Two electrons in a row of four wells, in one dimension

Two electrons (ħ = m = 1) move in the continuum on the whole line, in the potential v(x) = −4 exp(−(x + 3.5)²) − 4 exp(−(x + 1.5)²) − 4 exp(−(x − 1)²) − 4 exp(−(x − 3.5)²). They have the softened Coulomb repulsion w(r) = 1/√(r² + 0.25). E is the lowest singlet, and E′ the lowest triplet.

Bounds, including those on v, orbital energies and Onsager's cost, are rounded outwards (lower ones down, upper ones up). Gaps come from the printed numbers.

Cutting the line at ±7 with Neumann conditions can only lower E, and v ≥ −0.001 outside. With one or two electrons out there, their repulsion dropped and the rest bounded as below, the energy is at least −3.311 − 0.001 = −3.312 or −2 × 0.001 = −0.002. So a lower bound for |x| < 7 holds on the whole line, up to −3.312.

Inside the cuts, orbitals 1 to 4 have energies of at least −3.311, −2.962, −2.795, −2.692. Dropping w gives E ≥ −2 × 3.311 = −6.622.

Onsager: w is positive definite, so the two electrons with countercharges 0.5, 0.5, 0.3 and 0.3 at −3.5, −1.5, 1 and 3.5 have energy ≥ 0, self-terms included. In place of their repulsion, v gains 0.5w(|x + 3.5|) + 0.5w(|x + 1.5|) + 0.3w(|x − 1|) + 0.3w(|x − 3.5|), at a cost of ½(2 + 0.5² + 0.5² + 0.3² + 0.3²)w(0) + 0.25w(2) + 0.24w(2.5) + 0.15w(4.5) + 0.15w(5) + 0.15w(7) ≤ 2.980. The new levels inside the cuts give E ≥ −2 × 2.151 − 2.980 = −7.282, worse than dropping w.

A preliminary trial state gives E ≤ −6.03. Bazley's inequality w ≥ P[P(w + c)⁻¹P]⁻¹P − c holds for any projection P and shift c > 0. If P keeps the orbital products with energy under the cutoff −6.03 + c, all others stay at or above −6.03, and a finite matrix gives the bound. For the orbitals (1,1) alone, ⟨w⟩ ≈ 1.063 would become 1/0.8571 − 0.3 ≈ 0.867 at c = 0.3. The cutoff −5.73 keeps six singlets and gives −6.032. The final trial state's main configurations in the first eight orbitals have these uncertified weights.
orbitals | energy | in that matrix's lowest state | in the final trial state
(1,2) | −3.311 − 2.962 = −6.273 | 0.7785 | 0.7767
(1,3) | −3.311 − 2.795 = −6.106 | 0.1651 | 0.1678
(1,1) | −2 × 3.311 = −6.622 | 0.0401 | 0.0371
(2,2) | −2 × 2.962 = −5.924 | 0.0113 | 0.0111
(2,3) | −2.962 − 2.795 = −5.757 | 0.0032 | 0.0032
(2,4) | −2.962 − 2.692 = −5.654 | left out | 0.0021
(1,4) | −3.311 − 2.692 = −6.003 | 0.0017 | 0.0020
all others | – | 0.0001 | under 0.0005

Rayleigh–Ritz with walls at ±7 gives upper bounds, and gaps are relative to w's effect, 0.591.
c | cutoff | Neumann states | lower | upper | gap | time
0.3 | −5.73 | 6 | −6.0314 | −6.0281 | 0.56% | 30 ms
2 | −4.03 | 16 | −6.03063 | −6.03038 | 0.042% | 30 ms
5 | −1.03 | 54 | −6.030570 | −6.030552 | 0.0030% | 40 ms
Neumann cuts at ±4 give −6.662 inside and −6.656 outside, and walls there give −5.768. Neumann cuts at ±5 give −6.052 inside and −3.737 outside, and walls there give −6.013. Altogether −6.030570 ≤ E ≤ −6.030552.

The same method encloses the other state.
state | bound without w (inside the cuts) | main orbitals and weight | lower | upper | minus E
lowest triplet | −6.273 | (1,2), 84% | −6.028553 | −6.028539 | [0.001999, 0.002031]

Other repulsions give:
w | E | E′ − E
0.1/√(r² + 0.25) | [−6.51603, −6.51601] | [0.27292, 0.27295]
0.25/√(r² + 0.25) | [−6.36861, −6.36860] | [0.16575, 0.16578]
0.5/√(r² + 0.25) | [−6.17255, −6.17254] | [0.03206, 0.03209]
1.5/√(r² + 0.25) | [−5.92793, −5.92791] | [0.00041, 0.00045]